Ising model on the triangular lattice, with J₁, J₂, J₃, W₁, W₂ and h

The infinite triangular lattice consists of the integer points (x, y), with metric R² = x² + xy + y². Each site has a spin σ = ±1, and H = Σ J σᵢσⱼ + Σ W σᵢσⱼσₖ − Σ h σᵢ, counting each pair once, with couplings labelled by symmetry class. W₁ acts on every image of the equilateral triangle (0,0), (1,0), (0,1) (2 per site). W₂ acts on every image of the triangle (0,0), (1,0), (1,1) (6 per site).

class | R² | example | pairs per site
1 | 1 | (0,0) to (1,0) | 3
2 | 3 | (0,0) to (1,1) | 3
3 | 4 | (0,0) to (2,0) | 3

Bound the ground-state energy per site, E₀, for (J₁, J₂, J₃, W₁, W₂, h) = (10, 6, 9, −1, 1, 1), (8, 8, 8, −3, 3, 97), (10, −2, 5, −2, 3, 76), (10, 10, 7, 4, 2, 37) and (4, 1, 1, 2, 1, 2).

With spatial averages M = ⟨σ⟩, C = ⟨σᵢσⱼ⟩ and T = ⟨σᵢσⱼσₖ⟩, the energy per site is E = 3J₁C₁ + 3J₂C₂ + 3J₃C₃ + 2W₁T₁ + 6W₂T₂ − hM. An inequality that holds in every state of a small cluster can be averaged over all the cluster's symmetry images. That makes it a linear constraint on these moments in any configuration, periodic or not. Below, a, b, c, … are the values on a cluster's sites, in order, and brackets give the classes of their pairs. Each step adds a constraint that the last optimum violates, and minimizes E again. The steps were picked from a wider search, with the final certificate known.

For (10, 6, 9, −1, 1, 1), E = −M + 30C₁ + 18C₂ + 27C₃ − 2T₁ + 6T₂. Term by term, E ≥ −84 at the moments (M, C₁, C₂, C₃, T₁, T₂) = (1, −1, −1, −1, 1, −1).
On the pair a (0,0), b (2,0) [in class 3], L₁ = ⟨(1−a)(1−b)⟩ = 1 − 2M + C₃ ≥ 0. It was −2 at the last optimum; now linear programming gives E ≥ −83 at (0, −1, −1, −1, 1, −1).
On the equilateral triangle a (0,0), b (1,0), c (0,1) [all pairs in class 1], ⟨(a+b+c)²⟩ = 3 + 6C₁ ≥ 1, as the sum is odd, so L₂ = 1 + 3C₁ ≥ 0. It was −2; now E ≥ −63 at (0, −1/3, −1, −1, 1, −1).
On (0,0), (2,0), (0,2) [all pairs in class 3], (a+b+c)² ≥ 1 gives L₃ = 1 + 3C₃ ≥ 0. It was −2; now E ≥ −136/3 at (1/3, −1/3, −1, −1/3, 1, −1).
On (2,0), (0,1), (1,2) [all pairs in class 2], (a+b+c)² ≥ 1 gives L₄ = 1 + 3C₂ ≥ 0. It was −2; now E ≥ −100/3 at (1/3, −1/3, −1/3, −1/3, 1, −1).
On (0,0), (1,0), (0,1) [all pairs in class 1; abc in T₁], L₅ = ⟨(1−a)(1−b)(1−c)⟩ = 1 − 3M + 3C₁ − T₁ ≥ 0. It was −2; now E ≥ −98/3 at (−1/3, −1/3, −1/3, −1/3, 1, −1).
On the centred triangle a (1,−1), b (−1,0), c (0,0), d (0,1) [ab, ad, bd in class 2; abc, acd, bcd in T₂], ⟨(1−a)(1−b)(1+c)(1−d) + (1+a)(1+b)(1+c)(1+d)⟩ = 2 + 2M + 6C₂ + 6T₂, so L₆ = 1 + M + 3C₂ + 3T₂ ≥ 0. It was −10/3; now E ≥ −26 at (−1/3, −1/3, −1/3, −1/3, 1, 1/9).
On the rhombus a (0,0), b (1,0), c (0,1), d (1,1), add these lines, whose means follow the arrows:
  −(b + c) → −2M
  ab + ac + bd + cd → 4C₁
  2ad → 2C₂
  −2(abc + bcd) → −4T₁
  −(abd + acd) → −2T₂
Over 2⁴ states the least sum is −2, so L₇ = 1 − M + 2C₁ + C₂ − 2T₁ − T₂ ≥ 0. It was −16/9; now E ≥ −25 at (0, −1/3, −1/3, −1/3, 0, 0).
On the centred hexagon a (1,0), b (2,0), c (0,1), d (1,1), e (2,1), f (0,2), g (1,2) [ab, ac, ad, bd, be, cd, cf, de, df, dg, eg, fg in class 1; ae, af, bc, bg, cg, ef in 2; ag, bf, ce in 3], ⟨(a+b+c+d+e+f+g)²⟩ = 7 + 24C₁ + 12C₂ + 6C₃ ≥ 1, so L₈ = 1 + 4C₁ + 2C₂ + C₃ ≥ 0. It was −4/3; now E ≥ −71/4 at (−1/4, −1/3, 1/3, −1/3, 3/4, −7/12).
On a (0,0), b (2,0), c (0,1), d (1,1), add:
  ab → C₃
  acd + bcd → 2T₂
Over 2⁴ states the least sum is −1, so L₉ = 1 + C₃ + 2T₂ ≥ 0. It was −1/2; now E ≥ −17 at (0, −1/6, 0, −1/3, 1/2, −1/3).
The certificate is E + 17 = (25/4)L₃ + (1/2)L₅ + (5/4)L₆ + (3/4)L₇ + (27/4)L₈ + (3/2)L₉, in which no term is negative. From above, a search of periodic cells suggests σ = −1 only where 2x − y ≡ 0, 1, 2, 5 mod 8 (8-site cell). Per cell 14 of 24, 12 of 24 and 16 of 24 pairs are antiparallel, which matches the optimum, so E₀ = −17.
Relative to the ordering energy (a uniformly random configuration’s energy minus this one’s), 17, the gap went 394%, 388%, 271%, 167%, 96%, 92%, 53%, 47%, 4.4%, 0, and dropping one constraint reopens it to 71% (L₃), 2.0% (L₅), 5.9% (L₆), 3.5% (L₇), 47% (L₈) or 4.4% (L₉). As C₂ = (1/4)L₃ + (1/6)L₅ + (5/12)L₆ − (1/12)L₇ − (1/12)L₈ − (2/3)L₉, any configuration within ε of E₀ has −(4/9)ε ≤ C₂ ≤ (1/3)ε.

For (8, 8, 8, −3, 3, 97), E = −97M + 24C₁ + 24C₂ + 24C₃ − 6T₁ + 18T₂. With L₁ to L₉, E ≥ −73 at (1, 1/3, −1/3, 1, −1, −1/3).
On (0,0), (1,1) [in class 2], L₁₀ = ⟨(1−a)(1−b)⟩ = 1 − 2M + C₂ ≥ 0. It was −4/3; now E ≥ −111/2 at (1/2, −1/6, 0, 0, −1, −1/2).
On (0,0), (1,0) [in class 1], L₁₁ = ⟨(1−a)(1−b)⟩ = 1 − 2M + C₁ ≥ 0. It was −1/6; now E ≥ −109/2 at (1/2, 0, 0, 0, −1/2, −1/2).
On the regular hexagon a (1,0), b (2,0), c (0,1), d (2,1), e (0,2), f (1,2), add:
  −3(a + b + c + d + e + f) → −18M
  ad + ae + bc + bf + cf + de → 6C₂
  2(af + be + cd) → 6C₃
  abc + abd + ace + bdf + cef + def → 6T₂
Over 2⁶ states the least sum is −8, so L₁₂ = 4 − 9M + 3C₂ + 3C₃ + 3T₂ ≥ 0. It was −2; now E ≥ −303/7 at (3/7, −1/7, −1/7, −1/7, −5/7, 5/21).
On (0,0), (1,0), (1,1) [ab, bc in 1; ac in 2; abc in T₂], L₁₃ = ⟨(1−a)(1−b)(1−c)⟩ = 1 − 3M + 2C₁ + C₂ − T₂ ≥ 0. It was −20/21; now E ≥ −122/3 at (2/3, 1/3, 1/3, 1/3, 0, 0).
On the sites of L₈, ⟨(a+b+c+d+e+f+g−4)²⟩ = 23 − 56M + 24C₁ + 12C₂ + 6C₃ ≥ 1, so L₁₄ = 11 − 28M + 12C₁ + 6C₂ + 3C₃ ≥ 0. It was −2/3; now E ≥ −203/5 at (3/5, 1/3, 1/5, 1/5, 1/5, 1/15).
The certificate is E + 203/5 = (33/10)L₁ + 6L₅ + (3/5)L₁₀ + (34/5)L₁₂ + (12/5)L₁₃ + (1/10)L₁₄. Take σ = −1 only where 2x − y ≡ 0, 3 mod 10 (10-site cell). Per cell 10 of 30, 12 of 30 and 12 of 30 pairs are antiparallel, which matches the optimum, so E₀ = −203/5.
Relative to the ordering energy, 203/5, the gap went 80%, 37%, 34%, 6.6%, 0.16%, 0, and dropping one constraint reopens it to 11% (L₁), 16% (L₅), 0.99% (L₁₀), 31% (L₁₂), 1.8% (L₁₃) or 0.16% (L₁₄). For general couplings the multipliers are (12J₃ + 3h − 15J₁ − 18J₂ − 12W₁ − 42W₂)/10 on L₁, −2W₁ on L₅, (3h − 15J₁ − 3J₂ − 18J₃ − 12W₁ − 12W₂)/5 on L₁₀, (5J₁ + 12J₂ + 12J₃ − 2W₁ + 8W₂ − 2h)/10 on L₁₂, (15J₁ + 36J₂ + 36J₃ − 6W₁ − 36W₂ − 6h)/10 on L₁₃ and (6W₁ + 6W₂ + h − 6J₂ − 6J₃)/10 on L₁₄. Varying h alone, the proof holds for 96 ≤ h ≤ 101.

For (10, −2, 5, −2, 3, 76), E = −76M + 30C₁ − 6C₂ + 15C₃ − 4T₁ + 18T₂. With L₁ to L₁₄, E ≥ −161/3 at (2/3, 1/3, 1, 1/3, 0, −2/3).
On (0,0), (1,0), (1,1) [ac in class 2; abc in T₂], ⟨(1−a)(1−b)(1+c) + (1+a)(1−b)(1−c)⟩ = 2 − 2M − 2C₂ + 2T₂, so L₁₅ = 1 − M − C₂ + T₂ ≥ 0. It was −4/3; now E ≥ −127/3 at (1/3, −2/9, 1/3, −1/3, −2/3, −1/3).
On a (0,0), b (1,0), c (2,0), d (0,1), e (1,1), f (0,2), add:
  −3(a + c + f) → −9M
  −(bd + be + de) → −3C₁
  2(ac + af + cf) → 6C₃
  abd + bce + def → 3T₁
  abe + ade + bcd + bdf + bef + cde → 6T₂
Over 2⁶ states the least sum is −5, so L₁₆ = 5 − 9M − 3C₁ + 6C₃ + 3T₁ + 6T₂ ≥ 0. It was −10/3; now E ≥ −187/5 at (3/5, 1/5, 7/15, 1/5, −1/5, 1/15).
The certificate is E + 187/5 = (21/5)L₁ + (44/5)L₅ + (18/5)L₁₁ + (2/5)L₁₄ + (42/5)L₁₅ + (8/5)L₁₆. Take σ = −1 only where x − y ≡ 0 mod 5 (5-site cell). Per cell 6 of 15, 4 of 15 and 6 of 15 pairs are antiparallel, which matches the optimum, so E₀ = −187/5.
Relative to the ordering energy, 187/5, the gap went 43%, 13%, 0, and dropping one constraint reopens it to 15% (L₁), 26% (L₅), 0.71% (L₁₄), 26% (L₁₅) or 13% (L₁₆). Dropping just L₁₁ costs nothing. For general couplings the multipliers are (12J₃ + 3h − 18J₁ − 12J₂ − 18W₁ − 42W₂)/10 on L₁, (18J₁ − 3J₂ + 18J₃ − 2W₁ + 12W₂ − 3h)/10 on L₅, (33J₁ − 33J₂ + 18J₃ + 48W₁ − 48W₂ − 3h)/5 on L₁₁, (6J₂ + 6W₂ + h − 6J₁ − 6J₃ − 6W₁)/10 on L₁₄, (3J₂ + 18W₂ + 3h − 18J₁ − 18J₃ − 18W₁)/5 on L₁₅ and (6J₁ − J₂ + 6J₃ + 6W₁ + 4W₂ − h)/10 on L₁₆. Varying h alone, the proof holds for 72 ≤ h ≤ 82. Below 72 the structure is beaten by σ = −1 only where x − y ≡ 0 mod 3 (3-site √3×√3 cell), with moments (1/3, −1/3, 1, −1/3, −1, 1/3).

For (10, 10, 7, 4, 2, 37), E = −37M + 30C₁ + 30C₂ + 21C₃ + 8T₁ + 12T₂. With L₁ to L₁₆, E ≥ −1346/47 at (9/47, −11/141, −1/3, −1/47, −1, −3/47).
On the regular hexagon a (1,0), b (2,0), c (0,1), d (2,1), e (0,2), f (1,2) [ab, ac, bd, ce, df, ef in 1; ad, ae, bc, bf, cf, de in 2; af, be, cd in 3], ⟨(a+b+c+d+e+f−1)²⟩ = 7 − 12M + 12C₁ + 12C₂ + 6C₃ ≥ 1, so L₁₇ = 1 − 2M + 2C₁ + 2C₂ + C₃ ≥ 0. It was −32/141; now E ≥ −350/13 at (3/13, −3/13, −5/39, 7/39, −1, −11/39).
On a (0,0), b (1,0), c (2,0), d (0,1), e (1,1), f (0,2) [ab, ad, bc, bd, be, ce, de, df, ef in 1; ae, bf, cd in 2; ac, af, cf in 3], ⟨(a+b+c+d+e+f−1)²⟩ = 7 − 12M + 18C₁ + 6C₂ + 6C₃ ≥ 1, so L₁₈ = 1 − 2M + 3C₁ + C₂ + C₃ ≥ 0. It was −4/39; now E ≥ −556/21 at (5/21, −11/63, −11/63, 11/63, −1, −5/21).
On the centred hexagon a (1,0), b (2,0), c (0,1), d (1,1), e (2,1), f (0,2), g (1,2), add:
  −2(a + b + c + e + f + g) → −12M
  ab + ac + be + cf + eg + fg → 6C₁
  ae + af + bc + bg + cg + ef → 6C₂
  2(ag + bf + ce) → 6C₃
  abd + acd + bde + cdf + deg + dfg → 6T₁
  ade + adf + bcd + bdg + cdg + def → 6T₂
Over 2⁷ states the least sum is −6, so L₁₉ = 1 − 2M + C₁ + C₂ + C₃ + T₁ + T₂ ≥ 0. It was −8/9; now E ≥ −104/5 at (1/5, −1/15, −1/15, −1/3, 1/5, −1/3).
The certificate is E + 104/5 = (3/10)L₃ + (2/5)L₆ + (7/5)L₉ + (101/10)L₁₇ + (3/5)L₁₈ + 8L₁₉. Take σ = −1 only where x − y ≡ 0, 1 mod 5 (5-site cell). Per cell 8 of 15, 8 of 15 and 10 of 15 pairs are antiparallel, which matches the optimum, so E₀ = −104/5.
Relative to the ordering energy, 104/5, the gap went 38%, 29%, 27%, 0, and dropping one constraint reopens it to 0.96% (L₃), 0.96% (L₆), 14% (L₁₇), 0.27% (L₁₈) or 27% (L₁₉). Dropping just L₉ costs nothing. The simpler choice of σ = −1 only at (0,0), with periods (2,0), (0,2) (4-site 2×2 cell) has moments (1/2, 0, 0, 1, −1/2, −1/2), so the certificate's nonzero terms are L₃ = 4, L₉ = 1, L₁₇ = 1 and L₁₈ = 1, and it lies (3/10)·4 + (7/5)·1 + (101/10)·1 + (3/5)·1 = 133/10 above the lower bound.

For (4, 1, 1, 2, 1, 2), E = −2M + 12C₁ + 3C₂ + 3C₃ + 4T₁ + 6T₂. With L₁ to L₁₉, E ≥ −29/3 at (−1/3, −1/3, 2/9, −1/9, −1, −4/9).
On the sites of L₁₆, add:
  3(b + d + e) → 9M
  3(bd + be + de) + 2(ab + ad + bc + ce + df + ef) → 21C₁
  2(ae + bf + cd) → 6C₂
  2(ac + af + cf) → 6C₃
  5bde + 2(abd + bce + def) → 11T₁
  2(abe + ade + bcd + bdf + bef + cde) → 12T₂
Over 2⁶ states the least sum is −7, so L₂₀ = 7 + 9M + 21C₁ + 6C₂ + 6C₃ + 11T₁ + 12T₂ ≥ 0. It was −56/3; now E ≥ −21/4 at (3/8, −1/6, 1/12, 1, −5/8, −13/24).
On the rhombus a (0,0), b (1,0), c (0,1), d (1,1) [ab, ac, bc, bd, cd in 1; ad in 2], ⟨(a+b+c+d−1)²⟩ = 5 − 8M + 10C₁ + 2C₂ ≥ 1, so L₂₁ = 2 − 4M + 5C₁ + C₂ ≥ 0. It was −1/4; now E ≥ −26/5 at (1/3, −7/45, 1/9, 11/15, −7/15, −5/9).
On the sites of L₁₉, add:
  2(ad + bd + cd + de + df + dg) + ab + ac + be + cf + eg + fg → 18C₁
  ae + af + bc + bg + cg + ef → 6C₂
  4(ag + bf + ce) → 12C₃
  3(abd + acd + bde + cdf + deg + dfg) → 18T₁
  3(ade + adf + bcd + bdg + cdg + def) + 2(abc + abe + acf + beg + cfg + efg) → 30T₂
Over 2⁷ states the least sum is −12, so L₂₂ = 2 + 3C₁ + C₂ + 2C₃ + 3T₁ + 5T₂ ≥ 0. It was −16/15; now E ≥ −24/5 at (1/5, −1/5, −1/5, 1/5, −1/5, −1/5).
On the sites of L₈, ⟨(a+b+c+d+e+f+g−2)²⟩ = 11 − 28M + 24C₁ + 12C₂ + 6C₃ ≥ 1, so L₂₃ = 5 − 14M + 12C₁ + 6C₂ + 3C₃ ≥ 0. It was −4/5; now E ≥ −19/4 at (1/4, −1/4, 1/4, 0, −1/2, 0).
The certificate is E + 19/4 = (25/32)L₅ + (3/16)L₁₃ + (9/32)L₂₀ + (3/16)L₂₁ + (9/16)L₂₂ + (1/16)L₂₃. Take σ = −1 only at (0,0), (3,0), (1,1), (0,2), (2,2), (2,3), with periods (4,0), (0,4) (16-site 4×4 cell). Per cell 30 of 48, 18 of 48 and 24 of 48 pairs are antiparallel, which matches the optimum, so E₀ = −19/4.
Relative to the ordering energy, 19/4, the gap went 104%, 11%, 9.5%, 1.1%, 0, and dropping one constraint reopens it to 6.6% (L₅), 17% (L₂₀), 0.58% (L₂₁), 9.5% (L₂₂) or 1.1% (L₂₃). Dropping just L₁₃ costs nothing. As C₂ = 1/4 − (269/96)L₅ − (61/16)L₁₃ − (13/96)L₂₀ + (43/16)L₂₁ − (7/16)L₂₂ + (9/16)L₂₃, any configuration within ε of E₀ has 1/4 − (61/3)ε ≤ C₂ ≤ 1/4 + (43/3)ε.

The searches whose results were kept took 2 s.